Building the Kantorovich potential of three electrons on 10 sites of a kagome lattice

A finite lattice model has three electrons, at most two per site. Along two unit vectors at 60°, the sites are A (2,0), B (4,0), C (0,1), D (2,1), E (3,1), F (4,1), G (2,2), H (1,3), J (2,3), K (3,3):

     A   B
  C   D E F
       G
      H J K

The Coulomb pair energy 100/r is rounded to w = 100, 58, 50, 38, 33, 29, 28, 25, 23 at squared distances r² = 1, 3, 4, 7, 9, 12, 13, 16, 19. A pair on one site has w = 150. The mean occupations are ρ = A 0.1, B 0.15, C 0.1, D 0.2, E 0.2, F 0.25, G 0.3, H 0.45, J 0.55, K 0.7. A plan is a mixture of configurations (lists of occupied sites) with these means, and V is the least mean repulsion of any plan. No quantum state with these occupations has less.

The pair energies are
    A   B   C   D   E   F   G   H   J   K
A 150  50  58 100  58  38  50  38  33  28
B     150  28  58 100 100  50  33  38  38
C         150  50  33  25  38  38  29  23
D             150 100  50 100  58  50  38
E                 150 100 100  50  58  50
F                     150  58  38  50  58
G                         150 100 100  58
H                             150 100  50
J                                 150 100
K                                     150

Given any potential u on the sites, call a configuration's repulsion minus its sum of u its net energy. If c is the lowest of the 210 net energies, averaging gives V ≥ c + Σ u_i ρ_i. Start from the Hartree potential Σ_j w_ij ρ_j, rounded: u = A 139, B 164, C 108, D 196, E 219, F 191, G 256, H 231, J 274, K 243. The lowest is EHK, with c = 150 − 219 − 231 − 243 = −543, so V ≥ −543 + 681.6 = 138.6.

If every lowest configuration has at most k electrons in a set S, but ρ(S) > k, raising u on S by δ gains δ(ρ(S) − k), until a fuller configuration ties. Each step scans many sets for an S with a large gain. It lists the configurations that are lowest, then one that ties with them soonest and its present net energy. A site written twice counts double, and is raised by 2δ.
1. S = ABCFJ has ρ = 1.15 but gets none from EHK. EJK has 1 there, at 208 − 219 − 274 − 243 = −528, so δ = 15. Now u = (154, 179, 123, 196, 219, 206, 256, 231, 289, 243), c = −543, V ≥ 155.85.
2. S = AC has ρ = 0.2 but gets none from EHK, EJK, FGJ. AFJ has 1 there, at 121 − 154 − 206 − 289 = −528, so δ = 15. Now u = (169, 179, 138, 196, 219, 206, 256, 231, 289, 243), c = −543, V ≥ 158.85.
3. S = ABCDFGHK has ρ = 2.25 but gets at most 2 from AFJ, EHK, EJK, FGJ. FHK has 3 there, at 146 − 206 − 231 − 243 = −534, so δ = 9. Now u = (178, 188, 147, 205, 219, 215, 265, 240, 289, 252), c = −561, V ≥ 161.1.
4. S = C has ρ = 0.1 but gets none from AFJ, EHK, FGJ, FHK. CFJ has 1 there, at 104 − 147 − 215 − 289 = −547, so δ = 14. Now u = (178, 188, 161, 205, 219, 215, 265, 240, 289, 252), c = −561, V ≥ 162.5.
5. S = ABCDGHJK has ρ = 2.55 but gets 2 from AFJ, CFJ, EHK, FGJ, FHK. AGK has 3 there, at 136 − 178 − 265 − 252 = −559, so δ = 2. Now u = (180, 190, 163, 207, 219, 215, 267, 242, 291, 254), c = −565, V ≥ 163.6.
6. S = JK has ρ = 1.25 but gets 1 from AFJ, AGK, BGK, BHK, CFJ, CGK, EHK, FGJ, FHK. AJK has 2 there, at 161 − 180 − 291 − 254 = −564, so δ = 1. Now u = (180, 190, 163, 207, 219, 215, 267, 242, 292, 255), c = −566, V ≥ 163.85.
7. S = ABCDEGHJ has ρ = 2.05 but gets at most 2 from AFJ, AGK, AJK, BGK, BHK, CFJ, CGK, DJK, EHK, FGJ, FHK. BGJ has 3 there, at 188 − 190 − 267 − 292 = −561, so δ = 5. Now u = (185, 195, 168, 212, 224, 215, 272, 247, 297, 255), c = −576, V ≥ 164.1.
8. S = ACDGHHJ has ρ = 2.15 but gets at most 2 from AFJ, AGK, AJK, BGJ, BGK, BHK, CFJ, CGK, DJK, EHK, FGJ. AGJ has 3 there, at 183 − 185 − 272 − 297 = −571, so δ = 5. Now u = (190, 195, 173, 217, 224, 215, 277, 257, 302, 255), c = −586, V ≥ 164.85.

The lowest configurations can now be mixed into ρ, and such a plan attains the bound:
probability | configuration | repulsion | sum of u
0.2 | DJK | 50 + 38 + 100 = 188 | 774
0.2 | EHK | 50 + 50 + 50 = 150 | 736
0.15 | BHK | 33 + 38 + 50 = 121 | 707
0.15 | FGJ | 58 + 50 + 100 = 208 | 794
0.1 | CGK | 38 + 23 + 58 = 119 | 705
0.1 | FHJ | 38 + 50 + 100 = 188 | 774
0.05 | AGJ | 50 + 33 + 100 = 183 | 769
0.05 | AJK | 33 + 28 + 100 = 161 | 747
Hence V = 0.2·188 + 0.2·150 + 0.15·121 + 0.15·208 + 0.1·119 + 0.1·188 + 0.05·183 + 0.05·161 = 164.85, which is 175.93 below the mean field, ½Σ_ij w_ij ρ_i ρ_j ≈ 340.78. Relative to that 175.93, the gap was 15% initially, 3.4% after step 2, 1.3% after step 4, 0.57% after step 6 and 0.43% after step 7.

A state with this density exceeds V by its mean net energy above c. The next configurations are CGJ (1 above), DFJ (2 above), BHJ (3 above), DHK (3 above), BGK (5 above) and FHK (5 above), which ties with one other. So any state with this density, quantum or classical, whose repulsion is at most 164.95 has at least 90% of its probability on the 13 lowest ones.